Quenched free energy of a disordered three-leg Ising ladder

Ising spins ± sit on an infinite three-leg ladder. A step adds a row of three, with weight x for each equal pair along a leg, u if its first two spins are equal and v if its last two are. Steps are independently of type A with v = 3 or B with v = 4, equally likely, and x = 2 and u = 1 throughout. Bound γ = lim ⟨ln Z⟩/N = −βf per step.

Bounds are rounded outwards (lower ones down, upper ones up), as are the least and greatest ratios below. Gaps come from the printed numbers.

The state is the last row up to reversal of all spins, +++, ++−, +−− or +−+. From the old state (row) to the new (column), the transfer matrices are A = [27 6 18 6; 18 9 18 6; 18 6 27 6; 18 6 18 9] and B = [36 6 24 6; 24 9 24 6; 24 6 36 6; 24 6 24 9].

By Jensen, averaging Z itself bounds γ from above: (1/2)A + (1/2)B = [63 12 42 12; 42 18 42 12; 42 12 63 12; 42 12 42 18]/2 has the characteristic polynomial 4λ⁴ − 324λ³ + 4905λ² − 23814λ + 35721 and top eigenvalue 63, so γ ≤ 4.1432. Multiplying each type's matrix by some c > 0 only adds ⟨ln c⟩ to γ, but can improve this annealed bound (Morita). Annealing shifts the types' frequencies to 0.441 and 0.559, and c = (5, 4) counters that. It gives [279 54 186 54; 186 81 186 54; 186 54 279 54; 186 54 186 81]/2, with eigenvalue (300 + 3√7489)/2 ≈ 279.8085, and subtracting (1/2) ln 5 + (1/2) ln 4 leaves γ ≤ 4.1363. Such weights on runs of 2, 3 and 4 steps give 4.1362206, 4.1362206 and 4.1362206. From below, ln Z is convex in the entries' logarithms, so each entry may be replaced by its geometric mean: [31.1769 6 20.7846 6; 20.7846 9 20.7846 6; 20.7846 6 31.1769 6; 20.7846 6 20.7846 9] has eigenvalue 62.4699, and γ ≥ 4.1346.

End the product of matrices with the column e = (1, 1, 1, 1), which doesn't change γ. A step M after the k steps W multiplies Z by a weighted mean of the ratios of WMe's components to We's, whatever came earlier. So the mean logarithms of the least and greatest ratio bound γ.
k = 0: Ae = (57, 51, 57, 51): 51 to 57; Be = (72, 63, 72, 63): 63 to 72. So (1/2) ln 51 + (1/2) ln 63 ≤ γ ≤ (1/2) ln 57 + (1/2) ln 72, or 4.037 ≤ γ ≤ 4.160.
k = 1: AAe = (3177, 2817, 3177, 2817): 939/17 to 1059/19; ABe = (3996, 3537, 3996, 3537): 1179/17 to 1332/19; BAe = (4032, 3501, 4032, 3501): 389/7 to 56; BBe = (5076, 4401, 5076, 4401): 489/7 to 141/2. So (1/4) ln(939/17) + (1/4) ln(1179/17) + (1/4) ln(389/7) + (1/4) ln(489/7) ≤ γ ≤ (1/4) ln(1059/19) + (1/4) ln(1332/19) + (1/4) ln 56 + (1/4) ln(141/2), or 4.1287 ≤ γ ≤ 4.1380.
k = 2: AAAe = (176769, 156627, 176769, 156627): 55.600 to 55.641; AABe = (222264, 196911, 222264, 196911): 69.900 to 69.961; ABAe = (223452, 197667, 223452, 197667): 55.885 to 2069/37; ABBe = (281232, 248751, 281232, 248751): 70.328 to 2604/37; BAAe = (224424, 194751, 224424, 194751): 55.627 to 3117/56; BABe = (282204, 244863, 282204, 244863): 69.940 to 69.992; BBAe = (283932, 246051, 283932, 246051): 55.907 to 2629/47; BBBe = (357372, 309663, 357372, 309663): 70.361 to 3309/47. The unrounded ratios give 4.13567 ≤ γ ≤ 4.13635.

Gaps are relative to the plain annealed bound's excess over the last row's midpoint, 0.0070.
k | sequences | γ ≥ | γ ≤ | gap | time
2 | 8 | 4.13567 | 4.13635 | 9.7% | <0.01 s
3 | 16 | 4.136181 | 4.136230 | 0.70% | <0.01 s
4 | 32 | 4.1362177 | 4.1362212 | 0.050% | <0.01 s
5 | 64 | 4.13622032 | 4.13622058 | 0.0037% | <0.01 s

The periodic chain AB = [1692 360 1584 360; 1440 333 1440 324; 1584 360 1692 360; 1440 324 1440 333] grows at 4.1360 per step, below γ. Long pure stretches, with eigenvalues 30 + 3√73 and (75 + 3√481)/2, give 4.1365, above γ.